The lowest [3,1]S level of four electrons on a many-valley donor of charge 10, by projecting the repulsion

In an isotropic effective-mass model, four electrons with spin and valley labels are bound to a fixed charge Z = 10. In the continuum and in effective hartree, H = Σᵢ(pᵢ²/2 − 10/rᵢ) + Σᵢ<ⱼ 1/rᵢⱼ. The sector [3,1]S has an orbital function of Young symmetry [3,1] (three electrons can share an orbital, but not four), L = 0 and even parity, with multiplets at E₁ ≤ E₂ ≤ …. Enclose E₁.

Bounds and ranges are rounded outwards (lower ends down, upper ends up), with the blocks' levels rounded down. The shares kept and each step's gap come from the printed numbers.

Without repulsion the orbitals lie at −50/n², and [3,1]S begins with 1s³2s at −162.5; 1s³3s at −155.556. So E₁ ≥ −162.5. As Z → ∞ the lowest level becomes 1s³2s. The hydrogenic Slater integrals of 1s³2s, in units of Z, are F⁰ = 5/8 for 1s²; F⁰ = 17/81, G⁰ = 16/729 for 1s2s.

For a projector P on pair functions, Cauchy–Schwarz gives 1/r₁₂ ≥ P(P r₁₂ P)⁻¹P (Bazley). With a single function this replaces ⟨1/r₁₂⟩ by 1/⟨r₁₂⟩. At Z = 10 the six pairs of 1s³2s [3,1]S are:
pair | number | ⟨1/r₁₂⟩ | ⟨r₁₂⟩ | share kept
1s² [2]S | 3 | F⁰ = 6.250 | 0.2188 | 73%
1s2s [1,1]S | 2 | F⁰ − G⁰ = 1.879 | 0.6262 | 85%
1s2s [2]S | 1 | F⁰ + G⁰ = 2.318 | 0.6171 | 70%
Summed over pairs, that keeps 18.5 of a repulsion of 24.8.

Let P cover all pairs from 1s–2s, so that an electron outside this set feels no repulsion. Lower all omitted orbitals of each l to the first of them, written for instance ≥3s (Fox). This comparison Hamiltonian splits into blocks. The inner block, with all four in the set, has three states, starting at −143.524. The others have infinitely degenerate levels. Here are the lowest few, one for each symmetry of the core, which is named by its largest component:
1s³ [3]S + ≥3s: −135.902 − 50/9 ≥ −141.458
1s² [2]S + ≥2p, ≥2p: −95.293 − 50/4 − 50/4 ≥ −120.293
No such block undercuts −143.524, so E₁ ≥ −143.524.

Next we add hydrogenic shells or compact orbitals r^(l+j) exp(−20r), j = 0, 1, …, whose one-electron levels are also replaced by lower bounds. Compact (1,1) means one s and one p in all. At each step E₁ lies above the lesser of the two block columns, and below full CI in the same orbitals, all verified in interval arithmetic. Gaps are relative to 23.420, the best CI energy's rise above −162.5, and times leave out the integrals and the other moves.
step | added | states | inner block's lowest level | lowest other block | CI | gap | seconds | other moves tried, and their gaps
1 | 1s–2s | 3 | −143.524 | [3]S + ≥3s at −141.458 | −137.914 | 24% | 0.08 | –
2 | compact (1,1) | 24 | −140.912 | [3]S + ≥3s at −138.940 | −138.183 | 12% | 0.03 | 3s: 21%
3 | compact (2,2,1) | 166 | −140.079 | [3]S + ≥3s at −138.221 | −138.513 | 6.7% | 0.1 | 3s: 8.9%
4 | compact (3,3,2,1) | 947 | −139.742 | [3]S + ≥3s at −138.003 | −138.695 | 4.5% | 0.3 | 3s: 4.5%; 2p: 6.3%
5 | compact (5,4,3,2) | 4173 | −139.517 | [3]S + ≥3s at −137.912 | −138.896 | 2.7% | 0.6 | 3s: 2.8%; 2p: 4.2%
6 | compact (7,6,5,4,3) | 39278 | −139.347 | [3]S + ≥3s at −137.817 | −139.004 | 1.5% | 6.9 | 3s: 1.8%; 2p: 2.5%
7 | 3s | 42458 | −139.328 | [3]S + ≥4s at −135.386 | −139.080 | 1.1% | 6.8 | –
Thus −139.328 ≤ E₁ ≤ −139.080, from step 7.

These diagnostics are uncertified, and use unrounded values. The last CI state's repulsion of 22.0 comes mainly from the pair symmetries below. The fourth column is the share that the projection misses in each step's own CI state. The last is how far the lowest inner level, whichever state that then is, falls if this symmetry's repulsion is dropped.
symmetry | pairs | repulsion | missed at steps 1–7 | fall
[2]S | 4.00 | 18.9 | 24%, 6.7%, 3.4%, 2.3%, 1.8%, 1.2%, 1.2% | 19.6
[1,1]S | 2.00 | 3.06 | 15%, 8.7%, 4.9%, 2.6%, 1.2%, 0.33%, 0.28% | 3.24
In all 0.23 is missed, 96% of it in [2]S pairs, against a last gap of 0.248. Traces aside, the CI state (in brackets, the inner block's) has 3.999 (3.999) s electrons, and in unscreened orbitals it includes 90.7% (90.6%) 1s³2s, 6.8% (6.4%) 1s³3s and 0.57% (0.54%) 1s²2s².

The [3,1]S continuum starts at the lowest [3]S level of three electrons, which a separate calculation puts in [−132.06, −132.05]. So E₁ is bound by 7.02 to 7.28. With the inner block's next level in place of its lowest, the lower bound on E₂ first clears −139.080 at step 2, with −138.940, and reaches −135.386 at step 7, which proves E₂ − E₁ ≥ 3.694.

Beyond first order, Δ = E₁ + (13/8)Z² − 2.48268Z lies in [−1.655, −1.406]. Projection and CI at other charges give:
Z = 6 (1s–3s + 25 compact): E₁ in [−45.153, −45.026], Δ in [−1.550, −1.422]
Z = 18 (1s–3s + 25 compact): E₁ in [−483.691, −483.213], Δ in [−1.880, −1.401]